Elementary eigenfunctions of an electron and the charges 13 and −5 at E = −2

An electron in ℝ³ has H = −½Δ − 13/r_A + 5/r_B in atomic units, with A and B fixed R apart. In ξ = (r_A+r_B)/R and η = (r_B−r_A)/R, some eigenfunctions are an exponential times a polynomial. At which distances does that happen for axial angular momentum 3 and energy −2? Which levels are these, and what bounds follow at other R?

Bounds are rounded outwards (lower ones down, upper ones up). Slacks come from the printed bounds.

Put p = R and ψ = (x+iy)³f(ξ)g(η), with AB along z. Then 2r_Ar_B(H + 2) acts on fg as X + Y, where
X = −(ξ²−1)∂² − 8ξ∂ + p²(ξ²−1) − 8pξ and Y = −(1−η²)∂² + 8η∂ + p²(1−η²) − 18pη,
the last coefficients being R times the charges' sum 8 and difference 18. A solution needs Xf = αf and Yg = −αg. With s = ξ − 1, X acts as follows on the powers of s that multiply e^(−ps):
1 → 0.
So it keeps polynomials of degree 0. In w = −η − 1, −Y has the same form, and keeps those of degree 5:
1 → −10p − 10pw,
w → −8 + (−6p − 8)w − 8pw²,
w² → −20w + (−2p − 18)w² − 6pw³,
w³ → −36w² + (2p − 30)w³ − 4pw⁴,
w⁴ → −56w³ + (6p − 44)w⁴ − 2pw⁵,
w⁵ → −80w⁴ + (10p − 60)w⁵.

The constant forces α = 0. The leading minors of minus the 6×6 tridiagonal matrix are
10p,
60p²,
120p³ − 520p²,
−240p⁴ − 8320p³ − 15600p²,
1440p⁵ + 12480p⁴ − 156000p³ − 686400p²,
−14400p⁶ + 3640000p⁴ − 41184000p².
The last vanishes, for p ≠ 0, exactly when 9p⁴ − 2275p² + 25740 = 0. That has 2 positive roots. The zeros of f on ξ > 1 and of g on |η| < 1 then say which level it is, by Sturm's theorem, and it is named after its united-atom limit.

p ≈ 3.446, R₀ in [3.4455, 3.4456], α = 0: f ≈ e^(−pξ) has no node and g ≈ (η+3.59)(η+2.56)(η+1.86)(η+1.37)(η−0.67)e^(pη) has one node, so this is 5gφ.
p ≈ 15.52, R₀ in [15.521, 15.522], α = 0: f ≈ e^(−pξ) has no node and g ≈ (η+1.38)(η+1.19)(η+1.08)(η−0.80)(η−0.92)e^(pη) has 2 nodes, so this is 6hφ.

By the virial theorem the product RE falls along a level as R grows. So (−2)R₀/R is a lower bound at every R < R₀, and an upper bound at every R > R₀. Here it is beside enclosures from long Laguerre and Legendre series with proved tails, the slack being its distance from their nearer end:
level | R | bound | enclosure | slack/(−E)
5gφ | 3.3 | E ≥ −2.089 | [−1.958, −1.957] | 6.7%
5gφ | 3.5 | E ≤ −1.968 | [−2.016, −2.015] | 2.3%
6hφ | 15 | E ≥ −2.070 | [−1.988, −1.987] | 4.1%
6hφ | 16 | E ≤ −1.940 | [−2.011, −2.010] | 3.5%